The size of the ground state of a Coulomb, logarithmic and linear potential for bottomonium, from energies alone

In the continuum in three dimensions, H = −0.2∇² + V(r), in GeV and GeV⁻¹, for two quarks of mass 5, with V(r) = −0.25/r + 0.2 ln r + 0.1r. Without its wavefunction, bound the ground state's kinetic energy ⟨T⟩, ⟨r²⟩, ⟨1/r⟩, the density at the origin, and the polarizability α, defined by the second-order shift −½αF² under a potential Fz. Each gap is relative to the middle of its interval.

Bounds are rounded outwards (lower ones down, upper ones up), and the least transition energy Δ is rounded down. Gaps and other percentages come from the printed numbers.

Validated node counts give 0.1119048 < E < 0.1119049 for the ground state, and put the lowest p level above 0.4610183. So every dipole transition costs at least Δ = 0.349113. The Thomas–Reiche–Kuhn sum Σ(Eₙ − E)|⟨n|z|0⟩|² = 0.2 then gives ⟨r²⟩ ≤ 0.6/Δ ≤ 1.7187 and ⟨T⟩ ≥ 3Δ/4 ≥ 0.26183 (Bertlmann–Martin).

For any f, the ground-state energy E(δ) of H + δf is concave in δ, with slope ⟨f⟩ at 0. So ⟨f⟩ lies between (E(δ) − E)/δ and (E − E(−δ))/δ, which need only lower bounds on E(±δ) and the upper bound on E. A numerical wavefunction was used to choose the size of δ, but any δ gives valid bounds.

For f = T, which changes the mass:
δ | E(δ) above | lower | E(−δ) above | upper | gap
0.1 | 0.14123 | 0.293 | 0.07883 | 0.331 | 12%
0.02 | 0.1180412 | 0.3068 | 0.1056200 | 0.3143 | 2.4%
0.004 | 0.1131437 | 0.3097 | 0.1106599 | 0.3113 | 0.52%

For f = r², H − δf is unbounded below, which gives no upper bound:
δ | E(δ) above | lower
0.02 | 0.142098 | 1.509
0.004 | 0.1182492 | 1.586
0.0008 | 0.1131881 | 1.6040

For f = 1/r:
δ | E(δ) above | lower | E(−δ) above | upper | gap
0.02 | 0.136224 | 1.215 | 0.086964 | 1.248 | 2.7%
0.004 | 0.1168180 | 1.2282 | 0.1069668 | 1.2346 | 0.52%
0.0008 | 0.1128894 | 1.2306 | 0.1109192 | 1.2322 | 0.13%

For f = V′ = 0.05(5/r² + 4/r + 2):
δ | E(δ) above | lower | E(−δ) above | upper | gap
0.02 | 0.131801 | 0.994 | 0.090492 | 1.071 | 7.5%
0.004 | 0.1159967 | 1.022 | 0.1077525 | 1.039 | 1.6%
0.0008 | 0.1127279 | 1.0287 | 0.1110792 | 1.0322 | 0.34%

From ⟨T⟩ ≤ 0.3113, Heisenberg's inequality gives ⟨r²⟩ ≥ 0.45/⟨T⟩ ≥ 1.4455, and its Coulomb version gives ⟨1/r⟩ ≤ √(⟨T⟩/0.2) ≤ 1.2476. The first is exact for a Gaussian and the second for an exponential. At the uncertified true values, ⟨T⟩ ≈ 0.31047, ⟨r²⟩ ≈ 1.6089 and ⟨1/r⟩ ≈ 1.2314, these two inequalities miss by 9.9% and 1.2%, while the sum rule misses ⟨r²⟩ by 6.8% and ⟨T⟩ by 16%.

Altogether 1.604 ≤ ⟨r²⟩ ≤ 1.7187. Since α = 2Σ|⟨n|z|0⟩|²/(Eₙ − E), Cauchy–Schwarz with the sum rule gives α ≥ ⟨r²⟩²/0.9 ≥ 2.85 (Kirkwood), and replacing each denominator by Δ gives α ≤ 2⟨r²⟩/(3Δ) ≤ 3.29. By Schwinger's identity, |ψ(0)|² = ⟨V′⟩/(0.8π) is between 0.4093 and 0.4107.

The same steps for other parameters, each with its own small δ:
- V = −0.25/r + 0.4 ln r + 0.1r has Δ = 0.48155 and 0.3611 ≤ ⟨T⟩ ≤ 0.43, so 1.046 ≤ ⟨r²⟩ ≤ 1.246, which miss the uncertified 1.1632 by 10% and 7.1%. Concavity gives ⟨r²⟩ ≥ 1.158, so 1.48 ≤ α ≤ 1.73.